The best order of 6 unequal ions in a linear harmonic trap

6 classical particles move on the x axis: 2 of kind A (charge q = 1, trap energy 0.5x²), 2 of kind B (charge q = 3, trap energy 1.5x²), 1 of kind C (charge q = 6, trap energy 3x²) and 1 of kind D (charge q = 9, trap energy 4.5x²). A pair at distance r adds qq′/r. Find the order in the ground state, and enclose its energy E₀.

Bounds, including the cost of other orders, are rounded outwards (lower ones down, upper ones up), and the closest rival's energy down and its slack up. Percentages come from the printed bounds.

Clusters first. Write each trap energy as kx²/2. The k total 23, so Lagrange's identity bounds the trap energy below by Σ_pairs kk′r²/46, and each pair can be minimized alone.
pair | number | energy | best r | minimum
AA | 1 | (1/46)r² + 1/r | 2.844 | 0.5275
AB | 4 | (3/46)r² + 3/r | 2.844 | 1.5824
AC | 2 | (3/23)r² + 6/r | 2.844 | 3.1647
AD | 2 | (9/46)r² + 9/r | 2.844 | 4.7471
BB | 1 | (9/46)r² + 9/r | 2.844 | 4.7471
BC | 2 | (9/23)r² + 18/r | 2.844 | 9.4941
BD | 2 | (27/46)r² + 27/r | 2.844 | 14.2412
CD | 1 | (27/23)r² + 54/r | 2.844 | 28.4823
So E₀ ≥ 103.38. The sum of a triple's three such pair energies has the minimum (certified as below) ABA 3.958 (×2), ACA 7.159 (×1), ADA 10.338 (×1), ABB 8.570 (×2), ACB 15.043 (×4), ADB 21.439 (×4), ADC 37.952 (×2), BCB 25.878 (×1), BDB 35.621 (×1), BDC 56.522 (×2). Each pair lies in 4 triples, and dividing the total by 4 gives E₀ ≥ 109.73. The 15 clusters of 4, divided by 6, give 115.85. The 6 clusters of 5, divided by 4, give 120.98.

In a fixed order each pair energy is convex in x′ − x, so it lies above its tangent at trial positions, a constant force qq′/r². The particles then decouple. With G the net force on one from the others, minimizing kx²/2 − Gx gives E ≥ E_trial − Σ (kx − G)²/(2k) for that whole order. Take ABCDBA at −3.79, −2.67, −1.16, 0.8, 2.59, 3.73. For each later particle, a row gives the distance, the pair energy and the force on that particle.
A₁ | 1.12, 2.67857, 2.3916 | 2.63, 2.28137, 0.8674 | 4.59, 1.96078, 0.4272 | 6.38, 0.47022, 0.0737 | 7.52, 0.13298, 0.0177
B₂ | 1.51, 11.92053, 7.8944 | 3.47, 7.78098, 2.2424 | 5.26, 1.71103, 0.3253 | 6.4, 0.46875, 0.0732
C₃ | 1.96, 27.55102, 14.0566 | 3.75, 4.8, 1.28 | 4.89, 1.22699, 0.2509
D₄ | 1.79, 15.0838, 8.4267 | 2.93, 3.07167, 1.0484
B₅ | 1.14, 2.63158, 2.3084
particle | G | kx | slack
A₁ | −3.7776 | −3.79 | 7.7×10⁻⁵
B₂ | −8.1437 | −8.01 | 0.0030
C₃ | −6.8257 | −6.96 | 0.0015
D₄ | 7.2511 | 7.2 | 0.00015
B₅ | 7.7973 | 7.77 | 0.00012
A₆ | 3.6986 | 3.73 | 0.00049
The rows' pair energies sum to 7.52392 + 21.88129 + 33.57801 + 18.15547 + 2.63158, and the trap adds 41.81080. The minimum for ABCDBA is therefore in [125.5757, 125.5811].

trial for ABCDBA | lower | upper | gap/E₀
equal spacing 1.5 from −3.85, matched to the equilibrium | 102 | 130 | 22%
equilibrium rounded to 0.1 | 125.45 | 125.61 | 0.13%
equilibrium rounded to 0.01 | 125.5757 | 125.5811 | 0.0043%
equilibrium rounded to 0.001 | 125.580267 | 125.580294 | 2.2×10⁻⁵%
Measured from the final upper bound, the cluster bounds leave 18%, 13%, 7.7% and 3.7%.

The closest rival, AABDCB, taken at −3.9, −3.15, −2.2, −0.5, 1.48, 3.1, has the unbalanced forces 0.037, −0.035, −0.03, 0.045, −0.148, 0.1, so it can't go below its energy less its slack, 125.911 − 0.006 = 125.905. Certifying all 90 orders (up to reflection) at their equilibria, in interval arithmetic, took 0.08 s. The table has the lowest 14 and the highest two.
rank | order | spacings | E, at least
1 | ABCDBA | 1.12, 1.52, 1.96, 1.79, 1.13 | 125.580289
2 | AABDCB | 0.74, 0.95, 1.70, 1.98, 1.63 | 125.911
3 | AACDBB | 0.77, 1.28, 2.00, 1.67, 1.27 | 125.978
4 | ABCDAB | 1.12, 1.52, 1.96, 1.38, 0.96 | 126.065
5 | ABADCB | 1.10, 0.89, 1.32, 1.97, 1.63 | 126.120
6 | ABDCAB | 1.13, 1.79, 1.95, 1.14, 0.93 | 126.136
7 | ABBDCA | 1.10, 1.18, 1.62, 2.04, 1.50 | 126.147
8 | AABCDB | 0.74, 0.93, 1.44, 1.95, 1.91 | 126.355
9 | ABDACB | 1.13, 1.78, 1.27, 1.08, 1.61 | 126.411
10 | ABDBCA | 1.13, 1.78, 1.59, 1.42, 1.48 | 126.462
11 | BACDAB | 0.93, 1.14, 1.95, 1.38, 0.96 | 126.62
12 | ABACDB | 1.09, 0.86, 1.08, 1.94, 1.91 | 126.63
13 | ACADBB | 1.48, 1.13, 1.29, 1.66, 1.27 | 126.64
14 | AADCBB | 0.80, 1.54, 1.95, 1.41, 1.25 | 126.69
89 | CBBAAD | 1.39, 1.00, 0.70, 0.49, 1.19 | 132.95
90 | CBAABD | 1.37, 0.70, 0.46, 0.69, 1.55 | 133.30
The first equilibrium's energy is at most 125.580290. So 125.580289 ≤ E₀ ≤ 125.580290, and the ground state is ABCDBA. Any inequivalent order costs at least 0.33 more, about 0.26% of E₀.